Band bottom of an orthorhombic array of antidots with space group Pbam

A particle in the infinite continuum has H = −∇²/(4π²) + V. The cell is spanned by perpendicular vectors of lengths 1, 1.25 and 1.5. With centres in fractional coordinates, V = 5 in balls of radius 0.14 centred at (1/8, 0.7, 0.3), (1/8, 0.7, 0.7), (3/8, 0.2, 0.3), (3/8, 0.2, 0.7), (5/8, 0.8, 0.3), (5/8, 0.8, 0.7), (7/8, 0.3, 0.3) and (7/8, 0.3, 0.7); and V = 0 elsewhere. Bound its least energy E₀.

Bounds are rounded outwards (lower ones down, upper ones up), and each term in a sum's upper bound is rounded up. Percentage widths come from the printed numbers.

The balls fill f = 8×(4π/3)×0.14³/1.875 ≈ 0.04904 of the cell. So ⟨V⟩ ≈ 0.2452, its variance is σ² ≈ 1.1659, and 0 ≤ E₀ ≤ 0.246. Wave vectors are listed in the reciprocal basis, so exp(2πi G·r) is periodic for integers G = (h, j, l), and |G|² = h² + 0.64j² + (4/9)l². The ground state is periodic, and every wave but the constant has kinetic energy t = |G|² ≥ 4/9. Temple's bound is ⟨V⟩ − σ²/(4/9 − ⟨V⟩) ≥ −5.61, no better than min V. Capping all those t at 4/9 lowers H to 4/9 + V minus 4/9 times the projector on the constant. So E is a lower bound if 4/9 + V − E is positive, with harmonic mean at least 4/9. At E = 0.02 that mean is 1/(0.04904/(4/9 + 4.98) + 0.95096/(4/9 − 0.02)) ≈ 0.4445.

The Fourier coefficients are V(G) = V f F S, where F = 3(sin x − x cos x)/x³ at x = 2π|G| × radius, and S is the mean of exp(−2πi G·r) over the centres. Let w sum |V(G)|² over a set of equivalent G, so that by Parseval the w total σ². Among the first shells, it vanishes for (0, 1, 0), (1, 0, 0), (0, 1, 1) and (1, 0, 1). Off the constant, H ≥ t, so by the Schur complement any E below 4/9 with Σ w/(t − E) ≤ ⟨V⟩ − E is a lower bound. Try E = −0.219, with F and w calculated from unrounded values:

G | count | t | x | F | S | w | w/(t + 0.219) ≤
(0, 0, 1) | 2 | 4/9 | 0.59 | 0.966 | −0.309 | 0.0107 | 0.0162
(1, 1, 0) | 4 | 1.64 | 1.13 | 0.879 | −0.219 | 0.00887 | 0.0048
(0, 0, 2) | 2 | 16/9 | 1.17 | 0.869 | −0.809 | 0.05944 | 0.0298
(1, 1, 1) | 8 | 469/225 | 1.27 | 0.848 | 0.068 | 0.00158 | 0.0007

The remaining 1.0853, or 93% of σ², has t ≥ 544/225 and adds at most 0.4117. The total, 0.4632, is under ⟨V⟩ − E ≥ 0.4642, so E₀ ≥ −0.219, which is worse than 0.02, and even than min V.

Now keep all waves below t = Λ, and write [g] for a function's matrix in them. Schur's bound subtracts ([V²] − [V]²)/(Λ − E) from [V]. Capping the kinetic energy at Λ replaces [V] by [1/(Λ + V − E)]⁻¹ − Λ + E, since a positive g is at least [1/g]⁻¹. Either way, E is a lower bound if t plus that matrix has no eigenvalue below E.

waves | Λ | Ritz (upper) | Schur | capped | width/(⟨V⟩ − E₀) | time
1 | 4/9 | 0.25 | −0.74 | 0.02 | 202% | 2 ms
15 | 1.64 | 0.22 | −0.36 | 0.05 | 149% | 3 ms
51 | 3.56 | 0.170 | −0.039 | 0.094 | 67% | 6 ms
151 | 7.20 | 0.139 | 0.107 | 0.116 | 20% | 23 ms
405 | 13.8 | 0.1321 | 0.1226 | 0.1242 | 6.9% | 0.2 s
961 | 25.3 | 0.1312 | 0.1265 | 0.1271 | 3.6% | 2.0 s

So 0.1271 ≤ E₀ ≤ 0.1312. The table's percentages take ⟨V⟩ − E₀ as 0.114. From 151 waves on, the width falls about as Λ^−1.4. The Ritz state has kinetic energy 0.062, and 1.4% of its weight in the balls, which fill 4.9%.

Second-order perturbation theory has Σw/t ≈ 0.0241 + 0.0054 + 0.0334 + 0.0008, plus at most 0.4489. Its energy, in [−0.268, 0.182], isn't placed on either side of E₀ by these bounds.

At other strengths:

V scaled by | ⟨V⟩ | capped, one wave | E₀ from 405 waves
−1 | −0.245 | −4.580 | [−0.86, −0.70]
0.25 | 0.061 | 0.016 | [0.0496, 0.0508]
1 | 0.245 | 0.020 | [0.1242, 0.1321]
4 | 0.981 | 0.021 | [0.194, 0.222]